A band-filling lower bound for the infinite-U Hubbard model on the square-hexagon-dodecagon lattice at n = 2/3

Spin-½ electrons move on an infinite two-dimensional lattice with sites A, B, C, D, E, F, G, L, M, O, Q and R in each cell, and the operators c are projected so that no site is doubly occupied. Each cell's bonds, with the far end's cell offset in brackets, are of three types:
  α: A–B, C–D, E–F, G–L, M–O, Q–R
  β: A–R, B–C, D–E, F–G, L–M, O–Q
  γ: A–F(1,0), R–G(1,0), B–M(0,1), C–L(0,1), O–E(1,−1), Q–D(1,−1)
Each site has three bonds.

  H = −Σ_bonds t T_ij,

with T_ij = Σ_σ (c†_iσ c_jσ + h.c.) and n_i = n_i↑ + n_i↓. Here t = 1. There are n = 2/3 electrons per site, or 8 per cell, and e is the ground-state energy per site. How well does Pauli's principle for the projected operators bound e?

Bounds are rounded outwards (lower ones down, upper ones up), and a tiny safety margin can shift even round values. Gaps and percentages come from the printed numbers.

All sites are equivalent, so a ground state averaged over lattice symmetries and spin rotations has ⟨n_iσ⟩ = 1/3. The projected operators obey {c_iσ, c†_jσ} = δ_ij (1 − n_i,−σ), so a level ε of the hopping matrix holds at most 2/3 of an electron of each spin. For any μ,
  e ≥ (2/3)μ + 2 avg f(ε), with f = min(0, τ) and τ = (2/3)(ε − μ),
where avg is the mean over the levels.

At wave vector k the levels solve ε¹² − 18ε¹⁰ + 111ε⁸ − (280 + 12 cos k₁ + 12 cos k₂ + 12 cos(k₁ − k₂))ε⁶ + (267 + 60 cos k₁ + 60 cos k₂ + 60 cos(k₁ − k₂))ε⁴ − (102 + 60 cos k₁ + 60 cos k₂ + 8 cos(k₁ + k₂) + 60 cos(k₁ − k₂) + 8 cos(2k₁ − k₂) + 8 cos(k₁ − 2k₂))ε² + 15 + 16 cos k₁ + 16 cos k₂ + 2 cos 2k₁ + 4 cos(k₁ + k₂) + 16 cos(k₁ − k₂) + 2 cos 2k₂ + 4 cos(2k₁ − k₂) + 4 cos(k₁ − 2k₂) + 2 cos(2k₁ − 2k₂) = 0. Let w sum the products of t over the walks of j steps from A to each site. By j:
    1: 1 on B, R, F(1,0). Σw² = 3.
    2: 3 on A; 2 on G(1,0); 1 on C, Q, M(0,1), E(1,0). Σw² = 17.
    3: 6 on R, F(1,0); 5 on B; 2 on L(0,1), O(0,1), L(1,0); 1 on D, O, D(1,−1), D(1,0). Σw² = 113.
    4: 17 on A; 14 on G(1,0); 9 on M(0,1), E(1,0); 8 on C, Q; 3 on Q(0,1), C(1,−1); 2 on G(0,1), E(1,−1), M(1,0); 1 on Q(−1,1), E, M, C(1,0). Σw² = 809.
    5: 40 on F(1,0); 39 on R; 34 on B; 21 on O(0,1); 19 on L(0,1), L(1,0); 13 on D(1,−1), D(1,0); 11 on O; 10 on D; 5 on B(1,−1); 3 on R(−1,1), R(0,1); 2 on O(−1,1), F(0,1), F(1,−1), O(1,0); 1 on B(0,−1), F, L, B(1,0), L(1,1). Σw² = 6063.
    6: 113 on A; 98 on G(1,0); 74 on M(0,1), E(1,0); 63 on C, Q; 37 on Q(0,1), C(1,−1); 26 on E(1,−1), M(1,0); 24 on G(0,1); 15 on Q(−1,1), C(1,0); 13 on E, M; 5 on A(−1,1), A(1,−1); 4 on G(1,1); 3 on A(0,−1), A(0,1); 2 on 8 sites; 1 on A(−1,0), A(1,0). Σw² = 46835.
The moment M_j = avg ε^j is (−1)^j w at the start, and M_2j = Σw². So M_2 = 3, M_4 = 17, M_6 = 113 and M_8 = 809, and odd ones vanish.

A site's |t| add up to 3, so x = ε/3 lies in [−1, 1], and any polynomial p(x) ≤ f there gives a bound. It suffices that p ≤ 0 and p ≤ τ, which exact root isolation confirms. The mean of x^j is M_j/3^j.
  μ = 0: τ = (2/3)ε, p = −0.865x² + x − 0.29, and 0 + 2(−0.29 − 0.865 × 1/3) gives e ≥ −1.1567.
  μ = 0: τ = (2/3)ε, p = 0.568x⁴ − 1.372x² + x − 0.197, and 0 + 2(−0.197 − 1.372 × 1/3 + 0.568 × 17/81) gives e ≥ −1.0703.
  μ = 0: τ = (2/3)ε, p = −1.072x⁶ + 2.142x⁴ − 1.972x² + x − 0.14, and 0 + 2(−0.14 − 1.972 × 1/3 + 2.142 × 17/81 − 1.072 × 113/729) gives e ≥ −1.0279.
For the last, with each entry rounded from its exact value:
ε | τ | f | p
−3 | −2.000 | −2.000 | −2.042
−2.25 | −1.500 | −1.500 | −1.512
−1.5 | −1.000 | −1.000 | −1.016
−0.75 | −0.500 | −0.500 | −0.505
0 | 0 | 0 | −0.140
0.75 | 0.500 | 0 | −0.005
1.5 | 1.000 | 0 | −0.016
2.25 | 1.500 | 0 | −0.012
3 | 2.000 | 0 | −0.042

Upper bounds come from trial states. Uncorrelated sites, filled at random, have energy 0. A Fermi sea with one fixed spin direction on each site (a net spin of 0.33 per site) gives e ≤ −0.6563. Separate strips holding 17/18 of the bonds, in matrix-product states of bond dimension 120, give e ≤ −0.6550. A gap is the distance from a lower bound to −0.6563, relative to the energy 0.6563 gained over the uncorrelated sites.

Higher degrees use longer walks:
highest degree allowed | μ | lower bound | gap | seconds
2 | 0 | −1.1567 | 76% | <0.1
4 | 0 | −1.0703 | 63% | <0.1
6 | 0 | −1.0279 | 57% | <0.1
8 | 0 | −1.0115 | 54% | 0.1
12 | 0 | −1.0004 | 52% | 0.1
16 | 0 | −0.9970 | 52% | 0.2
24 | 0 | −0.9920 | 51% | 0.3

Without the projection, the degree-24 bound on the free band is −1.3194, a gap of 101%. The table's last row closes 49% of that.

Anderson's bound instead spreads one cell of H − μN over equivalent terms of an operator h on the sites A00 B00 C00 L01 M01 O01, numbered from 1, and takes its lowest level over all particle numbers. Sites are named by position, so B10 is site B of cell (1,0). The best weights, at μ = 1, round to
  h = −6(T_12 + T_56)/2 − 6(T_23 + T_45)/2 − 4.49 T_25 − 1.51 T_34 − 0.46(n_1 + n_6)/2 − 9.19(n_2 + n_5)/2 − 2.35(n_3 + n_4)/2.
With 0, 1, 2, … electrons the lowest levels are about 0.00, −11.00, −16.23, −17.53, −17.593, −16.23, −12.00. The proved minimum gives e ≥ [−17.5928 + 1 × 8]/12 = −0.7994.
Below, n varies, and new upper bounds are from mean-field states.
n | no projection | degree 24 | cluster | upper bound
1/8 | −0.3572 | −0.3560 | −0.3751 | −0.3331
1/4 | −0.6689 | −0.6540 | −0.6712 | −0.5767
1/2 | −1.1539 | −0.9896 | −0.9001 | −0.7414
2/3 | −1.3194 | −0.9920 | −0.7994 | −0.6563
3/4 | −1.3845 | −0.8867 | −0.6552 | −0.5767
7/8 | −1.4596 | −0.5957 | −0.3751 | −0.3331
The cluster beats the degree-24 bound at n = 1/2, 2/3, 3/4 and 7/8.

Result: −0.7994 ≤ e ≤ −0.6563, a gap of 22%. The lower bound comes from the cluster, as worked above.